Casimir bounds for a Heisenberg magnet on a graph of five sites and seven bonds

Site i has spin sᵢ and spin vector Sᵢ (ħ = 1). Enclose the lowest eigenvalue E₀ of
  (a) H = 2S₁·S₂ + 2S₁·S₃ + 3S₁·S₄ + 2S₂·S₃ + 3S₂·S₄ + 3S₃·S₄ + S₄·S₅, with all spins 1
  (b) H = S₁·S₂ + S₁·S₃ + S₁·S₄ + S₂·S₃ + S₂·S₄ + S₃·S₄ + S₄·S₅, with all spins 1/2
  (c) H = S₁·S₂ + S₁·S₃ + 4S₁·S₄ + S₂·S₃ + 4S₂·S₄ + 4S₃·S₄ + 4S₄·S₅, with all spins 3/2

(a) Giving each term its own lowest eigenvalue, E₀ ≥ −32. Larger blocks can do better, and the addition of angular momenta solves some of them.

If the spins of two groups of sites add up to p ≥ q, the scalar product of their spin vectors is at least −q(p + 1). Allowing stars (a site with some of its neighbours), write H as the sum of the left sides in
  S₁·(S₂ + S₃ + S₄) ≥ −1·4 = −4
  S₂·(S₁ + S₃ + S₄) ≥ −4
  S₃·(S₁ + S₂ + S₄) ≥ −4
  S₄·(S₁ + S₂ + S₃) ≥ −4
  S₄·(S₁ + S₂ + S₃ + S₅) ≥ −1·5 = −5
The shared terms add up: 1 + 1 = 2 for S₁·S₂, S₁·S₃, S₂·S₃; 1 + 1 + 1 = 3 for S₁·S₄, S₂·S₄, S₃·S₄. So E₀ ≥ −21.

Over all pairs of a group with total spin S, Σ Sᵢ·Sⱼ = [S(S+1) − Σ sᵢ(sᵢ+1)]/2. Allowing fully connected groups, write H as the sum of the left sides in
  S₄·(S₁ + S₂ + S₃ + S₅) ≥ −5
  2[S₁·S₂ + S₁·S₃ + S₁·S₄ + S₂·S₃ + S₂·S₄ + S₃·S₄] ≥ 2(0 − 4·2)/2 = −8
Here 1 + 2 = 3 for S₁·S₄, S₂·S₄, S₃·S₄. So E₀ ≥ −13. Allowing bipartite blocks (two groups with every bond between them) gains nothing.

For an upper bound, take the state with
  the singlets S₁·S₄ = S₂·S₃ = −2
  S₅ᶻ = 1
A bond between separate factors of the state gives ⟨Sᵢᶻ⟩⟨Sⱼᶻ⟩. This gives ⟨H⟩ = 3·(−2) + 2·(−2) = −10.

Hence −13 ≤ E₀ ≤ −10, a gap of 30% of the trial energy's depth below the spectrum's mean (at 0). Numerically (uncertified) E₀ ≈ −10.4588, so the lower bound has 85% of the slack.

(b) Term by term, E₀ ≥ −21/4.

Allowing stars, write H as the sum of the left sides in
  (1/2)S₄·S₅ ≥ −(1/2)·(1/2)·(3/2) = −3/8
  (1/2)S₁·(S₂ + S₃ + S₄) ≥ −(1/2)·(1/2)·(5/2) = −5/8
  (1/2)S₂·(S₁ + S₃ + S₄) ≥ −5/8
  (1/2)S₃·(S₁ + S₂ + S₄) ≥ −5/8
  (1/2)S₄·(S₁ + S₂ + S₃ + S₅) ≥ −(1/2)·(1/2)·3 = −3/4
Here 1/2 + 1/2 = 1 for S₄·S₅, S₁·S₂, S₁·S₃, S₁·S₄, S₂·S₃, S₂·S₄, S₃·S₄. So E₀ ≥ −3.

Allowing fully connected groups, write H as the sum of the left sides in
  S₄·S₅ ≥ −(1/2)·(3/2) = −3/4
  S₁·S₂ + S₁·S₃ + S₁·S₄ + S₂·S₃ + S₂·S₄ + S₃·S₄ ≥ (0 − 4·(3/4))/2 = −3/2
So E₀ ≥ −9/4 = −2.25. Allowing bipartite blocks gains nothing.

For an upper bound, take the state with
  S₁ + S₅ (spin 1) and S₄ coupled to spin 1/2 up, with scalar product −1 and ⟨S₁ᶻ⟩ = ⟨S₅ᶻ⟩ = 1/3, ⟨S₄ᶻ⟩ = −1/6
  the singlet S₂·S₃ = −3/4
In a group of sites at its largest spin p, Sᵢ acts as sᵢ/p times the group's spin, and an inner bond gives sᵢsⱼ. The moments follow from a rule: if spins p and q are coupled to total spin S with Sᶻ = S, the first has the mean z component [S(S+1) + p(p+1) − q(q+1)]/(2S + 2). This gives ⟨H⟩ = −1/2 − 3/4 − 1/2 = −7/4 = −1.75.

Hence −2.25 ≤ E₀ ≤ −1.75, a gap of 29% of the trial energy's depth below the spectrum's mean (at 0). Numerically E₀ ≈ −1.7500, so the lower bound has all of the slack.

(c) Term by term, E₀ ≥ −285/4.

Allowing stars, write H as the sum of the left sides in
  (1/2)S₄·S₅ ≥ −(1/2)·(3/2)·(5/2) = −15/8
  (1/2)S₁·(S₂ + S₃ + S₄) ≥ −(1/2)·(3/2)·(11/2) = −33/8
  (1/2)S₂·(S₁ + S₃ + S₄) ≥ −33/8
  (1/2)S₃·(S₁ + S₂ + S₄) ≥ −33/8
  (7/2)S₄·(S₁ + S₂ + S₃ + S₅) ≥ −(7/2)·(3/2)·7 = −147/4
Here 1/2 + 7/2 = 4 for S₄·S₅, S₁·S₄, S₂·S₄, S₃·S₄; 1/2 + 1/2 = 1 for S₁·S₂, S₁·S₃, S₂·S₃. So E₀ ≥ −51.

Allowing fully connected groups, write H as the sum of the left sides in
  S₄·S₅ ≥ −(3/2)·(5/2) = −15/4
  3S₄·(S₁ + S₂ + S₃ + S₅) ≥ −3·(3/2)·7 = −63/2
  S₁·S₂ + S₁·S₃ + S₁·S₄ + S₂·S₃ + S₂·S₄ + S₃·S₄ ≥ (0 − 4·(15/4))/2 = −15/2
Here 1 + 3 = 4 for S₄·S₅; 3 + 1 = 4 for S₁·S₄, S₂·S₄, S₃·S₄. So E₀ ≥ −171/4 = −42.75. Allowing bipartite blocks gains nothing.

For an upper bound, take the state with
  S₁ + S₂ + S₃ + S₅ (spin 6) and S₄ coupled to spin 9/2 up, with scalar product −21/2 and ⟨S₁ᶻ⟩ = ⟨S₂ᶻ⟩ = ⟨S₃ᶻ⟩ = ⟨S₅ᶻ⟩ = 63/44, ⟨S₄ᶻ⟩ = −27/22
This gives ⟨H⟩ = 9/4 + 9/4 + 4·(−21/8) + 9/4 + 4·(−21/8) + 4·(−21/8) + 4·(−21/8) = −141/4 = −35.25.

Hence −42.75 ≤ E₀ ≤ −35.25, a gap of 21% of the trial energy's depth below the spectrum's mean (at 0). Numerically E₀ ≈ −35.2500, so the lower bound has all of the slack.